Is there a gap in a chain of 3 species with biased exchange?

Each site of an infinite chain has the states |0⟩, |1⟩, |2⟩, and H = Σhᵢ, where hᵢ acts on 2 consecutive sites as P₁ + P₂ + (1/4)P₃, with orthogonal projectors on
P₁: 2|02⟩ − |20⟩
P₂: 3|12⟩ − |21⟩
P₃: the span of |11⟩, |22⟩
Bound Δ, the infimum of the positive spectrum over all finite defects and domain walls between zero-energy states.

All bounds are rounded outwards (lower ones down, upper ones up). The percentage width comes from the printed bounds, as does the percentage after “at least”, which is rounded down.

The moves conserve the counts N(1) and N(2). Up to period 3, the repeating patterns on which no term acts are 0, 01 and 001.

Upper bounds. H maps a finite defect in such patterns only to other shapes and positions of it, and any positive level among these is at least Δ (z is the Bloch phase per step, tried at ±1). A search of hundreds of defects for low levels gave these examples:
- …0101 2 0101… and …1010 2 1010… form a closed class, which travels in steps of 2. On it 10H = [[11,−3−4z⁻¹], [−3−4z,9]]. At z = 1 the lowest level is (2 − √2)/2 ≤ 0.2929.
- …000 2 000… only hops, in steps of 1. On it 5H = 5 − 2z − 2z⁻¹. At z = 1 this is 1/5.

On 3 sites, h₁+h₂ splits the strings on which it acts into connected classes:
002 020 200: [[4,−2,0], [−2,5,−2], [0,−2,1]]/5, eigenvalues 0, 3/5, 7/5
011 (and 1 more with this spectrum): 1/4
012 021 201: [[9,−3,0], [−3,9,−4], [0,−4,2]]/10, characteristic polynomial x(25x² − 50x + 23), eigenvalues 0, (5 − √2)/5, (5 + √2)/5
022 202 220: [[21,−8,0], [−8,20,−8], [0,−8,9]]/20, characteristic polynomial 400x³ − 1000x² + 661x − 93, eigenvalues 0.192, 0.804, 1.50
102 120 210: [[8,−4,0], [−4,11,−3], [0,−3,1]]/10, characteristic polynomial x(50x² − 100x + 41), eigenvalues 0, (10 − 3√2)/10, (10 + 3√2)/10
111 (and 1 more with this spectrum): 1/2
112 121 211 (and 1 more with this spectrum): [[23,−6,0], [−6,20,−6], [0,−6,7]]/20, characteristic polynomial 400x³ − 1000x² + 689x − 107, eigenvalues 0.219, 0.863, 1.42

A short certificate, checked exactly, is M = {h₁,h₂} + ΣᵢΣ_P aᵢ(P) g(P) Pᵢ ≥ 0, where h = Σg(P) P:
projector | g | a₁, a₂ | g − Σa
P₁ | 1 | 0.27, 0.61 | 0.12
P₂ | 1 | 0.55, 0.33 | 0.12
P₃ | 1/4 | 0.08, 0.05 | 0.12
The anticommutators have total weight 1 at distance 1, as in H², and farther terms commute and have products ≥ 0. So the translates of M add up to at most H² − 0.12H, and Δ ≥ 0.12. On each class of connected states on which a term acts, M is
002 020 200: [[244,−282,80], [−282,329,−94], [80,−94,27]]/500, eigenvalues 0, 0.00330, 1.20
011: 1/80
012 021 201: [[297,−339,120], [−339,409,−148], [120,−148,54]]/1000, eigenvalues 0, 0.0112, 0.749
022 202 220: [[1257,−1056,320], [−1056,1724,−848], [320,−848,484]]/2000, eigenvalues 0.000538, 0.289, 1.44
102 120 210: [[488,−604,120], [−604,977,−225], [120,−225,55]]/1000, eigenvalues 0, 0.0891, 1.43
110: 1/50
111 (and 1 more with this spectrum): 63/400
112 121 211: [[1534,−888,180], [−888,1416,−540], [180,−540,235]]/2000, eigenvalues 0.00131, 0.352, 1.24
122 212 221: [[1915,−1020,180], [−1020,1064,−408], [180,−408,206]]/2000, eigenvalues 0.000704, 0.265, 1.33

Lower bounds. Let εₘ be the least nonzero level of m consecutive terms with open ends. Terms more than 1 apart commute, so their products are ≥ 0, and ‖h‖ ≤ 1. Squaring the block and adding its translates, as Knabe did, then gives Δ ≥ (mεₘ − 1)/(m − 1). Gosset and Mozgunov's weights j(m + 1 − j) on the terms give (ε₇ − 1/12) at m = 7. More flexibly, a semidefinite program makes Σᵢⱼhᵢhⱼ/(m − |i − j|) − γΣhᵢ/m + Y⊗1 − 1⊗Y ≥ 0 on the block, where Y acts on the excited states of m − 1 terms, within each class of strings that they connect. Over all translates Y cancels and only distant products are missing, so H² ≥ γH and Δ ≥ γ.
m | largest matrix | εₘ ≥ | in the class of | Knabe | Gosset–Mozgunov | unknowns in Y | γ | seconds
2 | 3 | 0.1923 | 022 | none | none | 4 | 0.199999 | 0.03
3 | 6 | 0.1733 | 0022 | none | none | – | not run | 0.01
4 | 10 | 0.1657 | 00022 | none | none | – | not run | 0.05
5 | 20 | 0.1623 | 000022 | none | 0.0212 | – | not run | 0.07
6 | 35 | 0.1607 | 0000022 | none | 0.0555 | – | not run | 0.1
7 | 70 | 0.1599 | 00000022 | 0.0198 | 0.0765 | – | not run | 0.4

What mattered at m = 2. Each version of that inequality is limited by a worst block state (uncertified), whose products at distance 0, 1, … add up to about the best γ, in units of its energy. With Y = 0 it has 74, 26% of its energy on successive terms, whereas Y forces equal shares.
version | % of its energy in the leading parts of h | products by distance | γ
Y = 0 | P₃: 85, P₁: 15 | 0.3644, −0.3010 | 0.0633
full | P₁: 100 | 1.000, −0.800 | 0.199999

So 0.199999 ≤ Δ ≤ 1/5, a width of under 0.001% of the upper bound. The level ε₇ ≤ 0.1600, with 66, 19, 8, 4, 2, 1, <1% of its energy on successive terms, lies at least 19% below Δ: the ends put it inside the bulk gap.